Two bosons and an impurity in a one-dimensional trap

Two identical bosons A of mass 2 and an atom B of mass 1 move on a continuous line, each in a harmonic trap with ħ = ω = 1. Pairs repel by gδ(x − x′), with g(AA) = 0.5 and g(AB) = 0.5. E is the lowest level of even parity of the internal motion, without the centre of mass's ½.

Bounds are rounded outwards (lower ones down, upper ones up). Gaps come from the printed numbers.

In mass-scaled coordinates this is a plane oscillator, where a pair of reduced mass μ makes a δ line of strength γ = g√μ: 0.5√1 = 0.50000 for AA and 0.5√(2/3) = 0.40825 for AB. Each ordering fills a wedge of angle φ, with cos²φ = 1 × (2/3)/2² = 1/6 (65.905°) for AAB and cos²φ = (2/3) × (2/3)/1² = 4/9 (48.190°) for ABA. Free levels are 1, 3, 3, 5, 5, 5, 7, 7, …, and hard cores on all three pairs give 1 + 180°/65.905° in AAB, so 1 ≤ E ≤ 3.732.

In the free state with (0, 0) quanta along and across AA, √π V = 0.50000 + 2 × 0.40825 ≈ 1.317, so first order estimates 1 + 1.317/√π = 1.743.

Weinstein weakens each line by letting it act on only n Hermite modes. With G their free resolvent, each negative eigenvalue of 1/γ + G(ε) is a level lifted above ε. Take ε = 1.59 and the mode exp(−x²/2), which leaves 1.09 for the motion across. On one line G = Γ(−0.295)/2Γ(0.205) = −0.48894. Between lines √π G = Σⱼ C(2j, j) 4⁻ʲ cos²ʲφ/(2j + 1 − ε):
AA and AB: −1/0.59 + (1/12)/1.41 + (1/96)/3.41 + (5/3456)/5.41 + 0.000211/7.41 + …, so the whole series gives G = −0.92102
AB and the other AB: −1/0.59 + (2/9)/1.41 + (2/27)/3.41 + (20/729)/5.41 + (70/6561)/7.41 + …, so G = −0.85102.
On AA and the normalized sum of the AB modes (whose coupling to AA gains √2), 1/γ + G = [[2.00000 − 0.48894, −1.30252], [−1.30252, 2.44949 − 0.48894 − 0.85102]], with eigenvalues −0.0076 and 2.63. Of one free level under 1.59, none can stay, so E ≥ 1.59. At 1.64, [[1.595, −1.195], [−1.195, 1.271]] lifts zero of one, too few.

Rayleigh–Ritz with polynomials in each wedge's polar coordinates gives upper bounds. Gaps are relative to the shift from 1, about 0.611.
n | trial functions | lower | upper | gap | time
1 | 6 | 1.591 | 1.613 | 3.6% | 70 ms
2 | 15 | 1.6075 | 1.6112 | 0.61% | 80 ms
4 | 45 | 1.61020 | 1.61107 | 0.14% | 90 ms
8 | 91 | 1.61081 | 1.61107 | 0.043% | 0.13 s
16 | 191 | 1.610988 | 1.611070 | 0.013% | 0.25 s
32 | 305 | 1.611042 | 1.611070 | 0.0046% | 0.57 s
So 1.611042 ≤ E ≤ 1.611070. Eight modes give 1.380 without AA (whose trial ⟨V⟩ is 0.187) and 1.233 without AB (whose trial ⟨V⟩ is 0.312).

The same methods enclose the other low levels of this symmetry.
level | free | bounds (lower at n = 8) | all cores hard
second | 3 | [3.313340, 3.313342] | 1 + 180°/48.190° ≈ 4.735 in ABA
third | 3 | [3.49403, 3.49446] | 3 + 180°/65.905° ≈ 5.731 in AAB
fourth | 5 | [5.141988, 5.141991] | 1 + 360°/65.905° ≈ 6.462 in AAB
fifth | 5 | [5.298598, 5.298601] | 3 + 180°/48.190° ≈ 6.735 in ABA
sixth | 5 | [5.42985, 5.43041] | 5 + 180°/65.905° ≈ 7.731 in AAB

Scaling all couplings:
g(AA), g(AB) | lower at n = 16 | upper
0.05, 0.05 | 1.0727532 | 1.0727535
0.25, 0.25 | 1.335723 | 1.335740
1, 1 | 2.03068 | 2.03095
5, 5 | 3.17214 | 3.17240